Be₃He¹³⁺ as a rhombus: a two-sided bound from Temple's inequality, with the next level bounded by Sturmians

An electron moves around these fixed nuclei, with positions (x, y, z) in bohr:
  1: charge 2 at (0.557, 0, 0)
  2: charge 4 at (−0.313, 0, 0)
  3: charge 4 at (0.122, 0.25, 0)
  4: charge 4 at (0.122, −0.25, 0)
E is the ground-state energy. In atomic units, without the constant repulsion between the nuclei, H = −∇²/2 + V, where V is the sum over the nuclei of −(charge)/(distance from the nucleus). Write Δ for ∇².
A variational calculation with many Gaussians gives E ≈ −31.078 (computed). It guides the search, but the proof does not rely on it. The task is to bound E from both sides, without a basis set. Proved bounds are rounded outwards at each step, and the window comes from the printed bounds.

Let E₁ be the next level among states that are even in y and z, as the lowest one is. On these states (H − E)(H − E₁) ≥ 0, as no level lies between. For a trial state with mean ⟨H⟩ < E₁ and variance σ² = ⟨H²⟩ − ⟨H⟩², that gives
  ⟨H⟩ − σ²/(E₁ − ⟨H⟩) ≤ E ≤ ⟨H⟩ (Temple's inequality).
E₁ may be replaced by a proved lower bound that is still above ⟨H⟩, but not by a variational estimate, which is too high. So first bound E₁ from below.

Let T = (k² − ∇²)/2. By the Birman–Schwinger principle, H has as many levels below −k²/2 as −kT⁻¹V has eigenvalues above k. For one nucleus of charge Z, that operator's eigenvalues are Z/n, and its eigenfunctions are the Sturmians of shell n, which are hydrogen-like orbitals that all have the exponent k. Keep the shells n ≤ N on each nucleus, and raise its other eigenvalues to Z/(N + 1). In the inner product ⟨f|T|g⟩, that gives
  −kT⁻¹V ≤ C + F,
where the number C is the sum of Z/(N + 1) over the nuclei, and F is the sum of Z(1/n − 1/(N + 1)) times the projection on each shell that is kept. F has finite rank, so its eigenvalues are those of a small matrix of the Sturmians' overlaps. These are polynomials times exponentials, such as (1 + kR) exp(−kR) for two 1s Sturmians a distance R apart. If C plus F's second largest eigenvalue on these states is at most k, then E₁ ≥ −k²/2. Each step tries one more shell on each group of nuclei, up to N = 3, and keeps the best if it gains enough. Here are the smallest such k, rounded up, as shells are added, where N is listed for the groups of nuclei {1}, {2} and {3, 4}:
  N | size of the matrix | C | k | F's two largest eigenvalues | −k²/2, rounded down
  1, 1, 1 | 3 | 7.000 | 8.88 | 2.264, 1.879 | −39.5
  2, 1, 1 | 5 | 6.667 | 8.55 | 2.344, 1.879 | −36.6
  1, 2, 1 | 5 | 6.333 | 8.5 | 2.777, 2.164 | −36.2
  1, 1, 2 | 6 | 5.667 | 7.72 | 3.226, 2.051 | −29.8 (kept)
  2, 1, 2 | 8 | 5.333 | 7.41 | 3.414, 2.075 | −27.5 (kept)
  1, 2, 2 | 8 | 5.000 | 7.54 | 3.611, 2.531 | −28.5
  1, 1, 3 | 12 | 5.000 | 7.43 | 3.875, 2.420 | −27.7
  3, 1, 2 | 12 | 5.167 | 7.27 | 3.580, 2.101 | −26.5
  2, 2, 2 | 10 | 4.667 | 7.23 | 3.818, 2.563 | −26.2
  2, 1, 3 | 14 | 4.667 | 7.17 | 4.084, 2.498 | −25.8 (kept)
  3, 1, 3 | 18 | 4.500 | 7.06 | 4.255, 2.555 | −25.0
  2, 2, 3 | 16 | 4.000 | 6.95 | 4.546, 2.948 | −24.2 (kept)
  3, 2, 3 | 20 | 3.833 | 6.83 | 4.729, 2.996 | −23.4 (kept)
  2, 3, 3 | 20 | 3.667 | 6.9 | 4.865, 3.224 | −23.9
One more step, not shown, raises the bound by less than 5% of its distance from the computed E, so it is not kept. At k = 6.83, the condition was verified in interval arithmetic, which proves E₁ ≥ −23.4.

Terms that are alike share a coefficient, and are written as sums:
  Σ is over all the nuclei
  Σ_A is over nucleus 1
  Σ_C is over nuclei 3 and 4
  Σ_K is over the pairs (1, 3) and (1, 4), 0.50 apart
  Σ_L is over the pairs (2, 3) and (2, 4), 0.50 apart
  Σ_M is over the pair (3, 4), 0.50 apart
  Σ_U is over the triple (2, 3, 4)
Inside a sum, a, b and d are the electron's distances from the first, second and third nucleus. So |∇a| = 1 and Δa = 2/a, and c = ∇a·∇b is the cosine of the angle between the directions to the two nuclei. Also r² = x² + y² + z².

Now take ψ = P, with P a combination of Slater-like functions, so that Hψ = VP − ΔP/2. The variance is the mean square of Hψ/ψ − ⟨H⟩, the deviation of the local energy. The tables of regions show where that is large, but do not steer the search. Each round scans a fixed list of functions, with exponents and constants sized from the variational calculation, skipping any that are nearly combinations of those in use. Of the candidates that do not raise ⟨H⟩ too far, it keeps the one that gives the least σ². The others shown are sampled afterwards, favouring a low σ² or ⟨H⟩ but leaving out near-ties with the one kept. These rounds are only computed, and the last state is then treated rigorously.

Using the computed E, draw an exponent at random near 0.9√(−2E), and round it. Start with equal orbitals on all the nuclei, P = Σ(exp(−7.2a)).
Then ⟨H⟩ ≈ −26.8 and σ² ≈ 480. Temple's correction is about 480/3.4 ≈ 140.

Round 1. The variance comes from these regions:
  region | probability | share of σ² | mean deviation there
  within 0.2 of nucleus 1 | 11% | 50% | 25
  within 0.2 of nucleus 2 | 11% | 14% | 7
  within 0.2 of nucleus 3 or 4 | 26% | 25% | 3
  in between | 50% | 11% | −9
  over 0.5 from every nucleus | 2% | under 0.5% | −6
Some of the candidates have these Laplacians:
  f = Σ_L((a + b) exp(−3.6a − 3.6b)), Δf = Σ_L((2/a − 7.2(a + b)/a + 2/b − 7.2(a + b)/b − 14.4(1 + c) + 25.92(1 + c)(a + b)) exp(−3.6a − 3.6b)).
  f = Σ_C(a exp(−7.2a)), Δf = Σ_C((2/a − 28.8 + 51.84a) exp(−7.2a)).
  f = Σ_M((a + b) exp(−3.6a − 3.6b)), Δf = Σ_M((2/a − 7.2(a + b)/a + 2/b − 7.2(a + b)/b − 14.4(1 + c) + 25.92(1 + c)(a + b)) exp(−3.6a − 3.6b)).
  f = Σ_M((a² − b²) exp(−20a) + (b² − a²) exp(−20b)), Δf = Σ_M((−120a + 40b²/a + 400a² − 400b² + 80bc) exp(−20a) + (40a²/b − 120b − 400a² + 80ac + 400b²) exp(−20b)).
With the coefficients that minimize σ² for each of the 90 candidates, the results include:
  function | its coefficient | ⟨H⟩ | σ²
  Σ_L((a + b) exp(−3.6a − 3.6b)) | 13 | −30.02 | 31.0
  Σ_C(a exp(−7.2a)) | 5.6 | −29.61 | 118
  Σ_M((a + b) exp(−3.6a − 3.6b)) | 23 | −30.36 | 22.0
  Σ_M((a² − b²) exp(−20a) + (b² − a²) exp(−20b)) | 0.91 | −27.05 | 388
  Σ_U(exp(−2.4a − 2.4b − 2.4d)) | 25 | −30.64 | 21.4
Keep Σ_U(exp(−2.4a − 2.4b − 2.4d)). Rounded, P = Σ(exp(−7.2a)) + 25 Σ_U(exp(−2.4a − 2.4b − 2.4d)).
Then ⟨H⟩ ≈ −30.6 and σ² ≈ 21. Temple's correction is about 21/7.2 ≈ 2.9.

Round 2. The variance comes from these regions:
  region | probability | share of σ² | mean deviation there
  within 0.2 of nucleus 1 | 2% | 36% | 7
  within 0.2 of nucleus 2 | 11% | 7% | 0.2
  within 0.2 of nucleus 3 or 4 | 23% | 21% | −1.7
  in between | 62% | 36% | 0.5
  over 0.5 from every nucleus | 2% | under 0.5% | −1.1
Some of the candidates have these Laplacians:
  f = Σ_C(a² exp(−20a)), Δf = Σ_C((6 − 120a + 400a²) exp(−20a)).
  f = Σ_A(a² exp(−20a)), Δf = Σ_A((6 − 120a + 400a²) exp(−20a)).
  f = Σ_A(exp(−10a)), Δf = Σ_A((100 − 20/a) exp(−10a)).
  f = Σ_K(exp(−1.44a − 5.76b)), Δf = Σ_K((−2.88/a − 11.52/b + 2.0736(17 + 8c)) exp(−1.44a − 5.76b)).
  f = exp(−10√(0.2 + r²)), Δf = (100r²/(0.2 + r²) + 10r²/((0.2 + r²)√(0.2 + r²)) − 30/√(0.2 + r²)) exp(−10√(0.2 + r²)).
With the coefficients that minimize σ² for each of the 89 candidates, the results include:
  function | its coefficient | ⟨H⟩ | σ²
  Σ_C(a² exp(−20a)) | no gain (meaning under about 1%)
  Σ_A(a² exp(−20a)) | 70 | −30.64 | 19.7
  Σ_A(exp(−10a)) | −0.68 | −30.81 | 8.71
  Σ_K(exp(−1.44a − 5.76b)) | 8.4 | −30.94 | 7.39
  exp(−10√(0.2 + r²)) | −320 | −30.72 | 13.8
Keep Σ_K(exp(−1.44a − 5.76b)). Rounded, P = Σ(exp(−7.2a)) + 40 Σ_U(exp(−2.4a − 2.4b − 2.4d)) + 8 Σ_K(exp(−1.44a − 5.76b)).
Then ⟨H⟩ ≈ −30.95 and σ² ≈ 7.5. Temple's correction is about 7.5/7.6 ≈ 0.99.

Round 3. The variance comes from these regions:
  region | probability | share of σ² | mean deviation there
  within 0.2 of nucleus 1 | 2% | 14% | 2
  within 0.2 of nucleus 2 | 7% | 33% | −3
  within 0.2 of nucleus 3 or 4 | 29% | 27% | 0.9
  in between | 60% | 26% | −0.2
  over 0.5 from every nucleus | 2% | under 0.5% | −1.0
Some of the candidates have these Laplacians:
  f = Σ_L(b exp(−7.2a)), Δf = Σ_L((2/b − 14.4b/a + 51.84b − 14.4c) exp(−7.2a)).
  f = Σ_L(exp(−7.2b)/(0.3 + a)), Δf = Σ_L((−14.4/(b(0.3 + a)) + 51.84/(0.3 + a) − 2/(a(0.3 + a)²) + 14.4c/(0.3 + a)² + 2/(0.3 + a)³) exp(−7.2b)).
  f = Σ_L(exp(−7.2a)/(1 + b)), Δf = Σ_L((−14.4/(a(1 + b)) + 51.84/(1 + b) − 2/(b(1 + b)²) + 14.4c/(1 + b)² + 2/(1 + b)³) exp(−7.2a)).
  f = Σ_C(a² exp(−7.2a)), Δf = Σ_C((6 − 43.2a + 51.84a²) exp(−7.2a)).
With the coefficients that minimize σ² for each of the 88 candidates, the results include:
  function | its coefficient | ⟨H⟩ | σ²
  Σ_L(b exp(−7.2a)) | 6.1 | −31.025 | 2.85
  Σ_L(exp(−7.2b)/(0.3 + a)) | −0.97 | −30.943 | 6.37
  Σ_L(exp(−7.2a)/(1 + b)) | 4.4 | −31.000 | 3.61
  Σ_C(a² exp(−7.2a)) | 13 | −30.966 | 6.15
Keep Σ_L(b exp(−7.2a)). Rounded, P = Σ(exp(−7.2a)) + 110 Σ_U(exp(−2.4a − 2.4b − 2.4d)) + 22 Σ_K(exp(−1.44a − 5.76b)) + 6 Σ_L(b exp(−7.2a)).
Then ⟨H⟩ ≈ −31.02 and σ² ≈ 2.9. Temple's correction is about 2.9/7.6 ≈ 0.38.

Round 4. The variance comes from these regions:
  region | probability | share of σ² | mean deviation there
  within 0.2 of nucleus 1 | 1% | 2% | −1.9
  within 0.2 of nucleus 2 | 9% | 8% | −0.4
  within 0.2 of nucleus 3 or 4 | 27% | 35% | 0.4
  in between | 61% | 54% | within ±0.05
  over 0.5 from every nucleus | 2% | 1% | −0.4
Some of the candidates have these Laplacians:
  f = z² exp(−10√(0.2 + r²)), Δf = (2 + 100r²z²/(0.2 + r²) + 10r²z²/((0.2 + r²)√(0.2 + r²)) − 70z²/√(0.2 + r²)) exp(−10√(0.2 + r²)).
  f = z² exp(−10√(0.1 + r²)), Δf = (2 + 100r²z²/(0.1 + r²) + 10r²z²/((0.1 + r²)√(0.1 + r²)) − 70z²/√(0.1 + r²)) exp(−10√(0.1 + r²)).
  f = r² exp(−7.2√(0.1 + r²)), Δf = (6 + 51.84r⁴/(0.1 + r²) + 7.2r⁴/((0.1 + r²)√(0.1 + r²)) − 50.4r²/√(0.1 + r²)) exp(−7.2√(0.1 + r²)).
With the coefficients that minimize σ² for each of the 87 candidates, the results include:
  function | its coefficient | ⟨H⟩ | σ²
  Σ_L(exp(−7.2a)/(1 + b)) | no gain
  Σ_A(a² exp(−20a)) | 51 | −31.026 | 2.82
  z² exp(−10√(0.2 + r²)) | 840 | −31.031 | 2.60
  z² exp(−10√(0.1 + r²)) | 300 | −31.030 | 2.62
  Σ_U((a + b + d) exp(−2.4a − 2.4b − 2.4d)) | 19 | −31.055 | 1.49
  r² exp(−7.2√(0.1 + r²)) | 88 | −31.046 | 1.70
Keep Σ_U((a + b + d) exp(−2.4a − 2.4b − 2.4d)). Rounded, P = Σ(exp(−7.2a)) + 55 Σ_U(exp(−2.4a − 2.4b − 2.4d)) + 15 Σ_K(exp(−1.44a − 5.76b)) + 4 Σ_L(b exp(−7.2a)) + 20 Σ_U((a + b + d) exp(−2.4a − 2.4b − 2.4d)).
Then ⟨H⟩ ≈ −31.05 and σ² ≈ 1.5. Temple's correction is about 1.5/7.7 ≈ 0.19.

Round 5. The variance comes from these regions:
  region | probability | share of σ² | mean deviation there
  within 0.2 of nucleus 1 | 1% | 5% | −0.7
  within 0.2 of nucleus 2 | 9% | 22% | −1.1
  within 0.2 of nucleus 3 or 4 | 26% | 38% | −0.2
  in between | 61% | 30% | 0.2
  over 0.5 from every nucleus | 3% | 5% | 1.5
Some of the candidates have these Laplacians:
  f = Σ_L((a + b)² exp(−3.6a − 3.6b)), Δf = Σ_L((4(a + b)/a − 7.2(a + b)²/a + 4(a + b)/b − 7.2(a + b)²/b + 4(1 + c) − 28.8(1 + c)(a + b) + 25.92(1 + c)(a + b)²) exp(−3.6a − 3.6b)).
  f = Σ_K(a² exp(−7.2b)), Δf = Σ_K((6 − 14.4a²/b + 51.84a² − 28.8ac) exp(−7.2b)).
  f = Σ_L(b² exp(−7.2a)), Δf = Σ_L((6 − 14.4b²/a + 51.84b² − 28.8bc) exp(−7.2a)).
  f = Σ_M(exp(−3.6a − 7.2b) + exp(−7.2a − 3.6b)), Δf = Σ_M((−7.2/a − 14.4/b + 12.96(5 + 4c)) exp(−3.6a − 7.2b) + (−14.4/a − 7.2/b + 12.96(5 + 4c)) exp(−7.2a − 3.6b)).
  f = Σ_L((a − b)² exp(−3.6a − 3.6b)), Δf = Σ_L((4(a − b)/a − 7.2(a − b)²/a − 4(a − b)/b − 7.2(a − b)²/b + 4(1 − c) + 25.92(1 + c)(a − b)²) exp(−3.6a − 3.6b)).
With the coefficients that minimize σ² for each of the 86 candidates, the results include:
  function | its coefficient | ⟨H⟩ | σ²
  Σ_L((a + b)² exp(−3.6a − 3.6b)) | −12 | −31.065 | 1.06
  Σ_K(a² exp(−7.2b)) | 3.3 | −31.052 | 1.26
  Σ_L(b² exp(−7.2a)) | −7.6 | −31.063 | 1.09
  Σ_M(exp(−3.6a − 7.2b) + exp(−7.2a − 3.6b)) | −3.8 | −31.060 | 1.38
  Σ_L((a − b)² exp(−3.6a − 3.6b)) | 48 | −31.054 | 0.834
  Σ_L(exp(−7.2a)/(1 + b)) | 2.7 | −31.062 | 1.12
  exp(−10√(0.2 + r²)) | −210 | −31.050 | 1.17
Keep Σ_L((a − b)² exp(−3.6a − 3.6b)). Rounded, P = Σ(exp(−7.2a)) + 65 Σ_U(exp(−2.4a − 2.4b − 2.4d)) + 12 Σ_K(exp(−1.44a − 5.76b)) + 0.5 Σ_L(b exp(−7.2a)) + 33 Σ_U((a + b + d) exp(−2.4a − 2.4b − 2.4d)) + 50 Σ_L((a − b)² exp(−3.6a − 3.6b)).
Then ⟨H⟩ ≈ −31.05 and σ² ≈ 0.84. Temple's correction is about 0.84/7.7 ≈ 0.11.

Round 6. The variance comes from these regions:
  region | probability | share of σ² | mean deviation there
  within 0.2 of nucleus 1 | 1% | 11% | −2.4
  within 0.2 of nucleus 2 | 9% | 2% | −0.16
  within 0.2 of nucleus 3 or 4 | 26% | 32% | −0.2
  in between | 61% | 42% | 0.1
  over 0.5 from every nucleus | 3% | 13% | 1.8
Some of the candidates have these Laplacians:
  f = Σ_L((a² − b²) exp(−20a)), Δf = Σ_L((−120a + 40b²/a + 400a² − 400b² + 80bc) exp(−20a)).
  f = Σ_K(b exp(−7.2a)), Δf = Σ_K((2/b − 14.4b/a + 51.84b − 14.4c) exp(−7.2a)).
With the coefficients that minimize σ² for each of the 85 candidates, the results include:
  function | its coefficient | ⟨H⟩ | σ²
  Σ_L((a + b)² exp(−3.6a − 3.6b)) | −12 | −31.066 | 0.518
  z² exp(−10√(0.2 + r²)) | −790 | −31.058 | 0.623
  Σ_L((a² − b²) exp(−20a)) | no gain
  Σ_K(b exp(−7.2a)) | no gain
Keep Σ_L((a + b)² exp(−3.6a − 3.6b)). Rounded, P = Σ(exp(−7.2a)) + 50 Σ_U(exp(−2.4a − 2.4b − 2.4d)) + 12 Σ_K(exp(−1.44a − 5.76b)) + 0.7 Σ_L(b exp(−7.2a)) + 56 Σ_U((a + b + d) exp(−2.4a − 2.4b − 2.4d)) + 43 Σ_L((a − b)² exp(−3.6a − 3.6b)) − 12 Σ_L((a + b)² exp(−3.6a − 3.6b)).
Then ⟨H⟩ ≈ −31.066 and σ² ≈ 0.52. Temple's correction is about 0.52/7.7 ≈ 0.068.
One more round still finds a gain, but only six rounds were planned, so stop here.

For the last state kept, integration with interval arithmetic on boxes, with separate bounds at the nuclei and far away, gives −31.0716 ≤ ⟨H⟩ ≤ −31.0603 and σ² ≤ 0.531. Temple's correction is at most 0.531/7.66 ≤ 0.0694, which proves −31.1410 ≤ E ≤ −31.0603, a window of 0.081.